Free energy of a lattice gas with plaquette interactions

Each site of the infinite square lattice is empty (0) or occupied (1). Every 2×2 block has Boltzmann weight 2 with one particle or three particles; 1 with just an adjacent pair or four particles; and is otherwise forbidden. Bound κ = lim Z^(1/N), where Z sums these weights on a rectangle of N sites with free boundaries. The free energy per site is −kT ln κ.

Bounds are rounded outwards (lower ones down, upper ones up), and the gaps between them come from the printed numbers.

Let λₙ and μₙ be the growth factors of Z per row on an open strip and on a cylinder, with rows of n sites. Building Z column by column instead uses a matrix S that is symmetric, because the weights are mirror symmetric. Rayleigh's principle for S, with half of a strip as trial vector, gives κ^(n−m) ≥ λₙ/λₘ for odd m < n, and tr Sⁿ gives κⁿ ≤ μₙ for even n (Calkin–Wilf).

Each growth factor is the top eigenvalue of a transfer matrix T. Rows equivalent under spatial symmetry form one class. Entry (i, j) sums the weights of all rows of class j that can follow one of class i. Rows that are forbidden, or that nothing can follow, are left out.

Strip of 1, on 0, 1: T = [1 1; 1 1], so λ₁ = 2.
Strip of 2, on 00, 01, 11: T = [0 4 1; 2 1 2; 1 4 1] has the characteristic factor x³ − 2x² − 16x − 7, so λ₂ ≈ 5.2808.
Cylinder of 2, joined both ways round, on 00, 01, 11: T = [0 8 1; 4 1 4; 1 8 1] has the characteristic factor x³ − 2x² − 64x − 31, so μ₂ ≈ 9.2671.
Strip of 3, on 000, 001, 010, 011, 101, 111: T = [0 0 4 4 4 1; 0 4 0 4 2 2; 4 0 1 4 0 4; 2 4 2 5 0 2; 4 4 0 0 1 4; 1 4 4 4 4 1] maps (14, 13, 15, 16, 14, 19) to (199, 182, 211, 228, 198, 265), so 265/19 ≤ λ₃ ≤ 228/16. Numerically, λ₃ ≈ 14.107.
Cylinder of 3, on 000, 001, 011, 111: T = [0 0 12 1; 0 0 8 4; 4 8 1 4; 1 12 12 1] maps (4, 4, 5, 7) to (67, 68, 81, 119), so 81/5 ≤ μ₃ ≤ 119/7. Numerically, μ₃ ≈ 16.666.
Strip of 4, on 0000, 0001, 0010, 0011, 0101, 0110, 0111, 1001, 1011, 1111: T = [0 0 0 0 16 4 4 0 8 1; 0 0 8 4 4 0 4 0 10 2; 0 8 0 0 2 4 10 0 4 4; 0 4 0 0 4 8 8 8 2 2; 8 4 2 4 1 0 4 0 2 8; 4 0 8 16 0 1 4 0 0 4; 2 4 10 8 4 2 5 0 8 2; 0 0 0 16 0 0 0 0 8 4; 4 10 4 2 2 0 8 4 1 4; 1 4 8 4 16 4 4 4 8 1] maps (21, 20, 21, 22, 22, 23, 28, 18, 24, 32) to (780, 760, 800, 832, 816, 867, 1038, 672, 904, 1209), so 1038/28 ≤ λ₄ ≤ 800/21. Numerically, λ₄ ≈ 37.566.
Cylinder of 4, on 0000, 0001, 0011, 0101, 0111, 1111: T = [0 0 0 32 16 1; 0 16 0 4 24 4; 0 0 32 0 8 4; 16 8 0 1 8 16; 4 24 8 4 17 4; 1 16 16 32 16 1] maps (25, 25, 17, 27, 29, 38) to (1366, 1356, 928, 1467, 1589, 2063), so 1356/25 ≤ μ₄ ≤ 1589/29. Numerically, μ₄ ≈ 54.499.
Cylinder of 6, on 000000, 000001, 000011, 000101, 000111, 001001, 001011, 001111, 010101, 010111, 011011, 011111, 111111: T = [0 0 0 0 0 0 0 0 128 96 48 24 1; 0 0 0 64 16 0 0 0 16 100 32 56 4; 0 0 16 0 0 0 160 32 0 32 4 40 4; 0 64 0 32 32 0 0 0 4 24 16 100 16; 0 16 0 32 32 64 32 32 16 36 64 40 4; 0 0 0 0 128 0 0 0 0 32 32 64 16; 0 0 80 0 16 0 48 80 0 4 4 36 16; 0 0 32 0 32 0 160 48 0 32 32 40 4; 64 48 0 12 48 0 0 0 1 12 0 48 64; 16 100 32 24 36 16 8 32 4 33 0 72 16; 16 64 8 32 128 32 16 64 0 0 1 8 16; 4 56 40 100 40 32 72 40 16 72 4 49 4; 1 24 24 96 24 48 192 24 128 96 48 24 1] maps (25, 25, 21, 26, 29, 25, 22, 28, 28, 32, 30, 40, 53) to (9109, 9188, 7708, 9568, 10692, 9104, 7976, 10260, 10228, 11608, 10854, 14648, 19526), so 10854/30 ≤ μ₆ ≤ 10692/29. Numerically, μ₆ ≈ 365.70.

Each eigenvalue lies between a Rayleigh quotient and the largest ratio (Tv)ᵢ/vᵢ of a positive vector (Collatz–Wielandt), and what follows uses those enclosures unrounded, or the exact values. The table skips some odd n, takes the best m, and gives the least gap so far in ln κ over the estimated entropy, Δ ≈ 0.47 per site.
n | m | κ ≥ | κ ≤ | gap/Δ | time
2 | 1 | 2.6404 | 3.0442 | 30% | <0.01 s
3 | 1 | 2.6558 | – | 29% | <0.01 s
4 | 3 | 2.6628 | 2.7171 | 4.3% | <0.01 s
5 | 3 | 2.6644 | – | 4.2% | <0.01 s
6 | 5 | 2.6648 | 2.6742 | 0.75% | <0.01 s
8 | 7 | 2.6651 | 2.6670 | 0.15% | <0.01 s
10 | 9 | 2.66517 | 2.66558 | 0.033% | <0.01 s
12 | 11 | 2.665184 | 2.665279 | 0.0076% | 0.03 s
14 | 13 | 2.665186 | 2.665210 | 0.0019% | 0.1 s
16 | 15 | 2.6651863 | 2.6651923 | 0.00048% | 0.5 s

Parity matters here: λ₃/λ₂ = 2.6714 exceeds κ and μ₃^(1/3) = 2.554 is below κ. The trial vector may also weight the states 0, 1 along each side of the strip: (5, 6) lifts √(λ₃/λ₁) from 2.6558 to 2.6632, and (5, 6) lifts √(λ₅/λ₃) from 2.66442 to 2.66485.

Altogether 0.9802739 ≤ ln κ ≤ 0.9802763. With all weights raised to the powers 1 ∓ 0.005, μ₁₆ gives κ ≤ 2.6583795 and κ ≤ 2.6720295. As ln κ is convex in that power, chords to κ ≥ 2.6651863 bound its slope, the mean log weight per site: 0.5114 ≤ ⟨ln w⟩ ≤ 0.5129. So the entropy has 0.4673 ≤ ln κ − ⟨ln w⟩ ≤ 0.4689.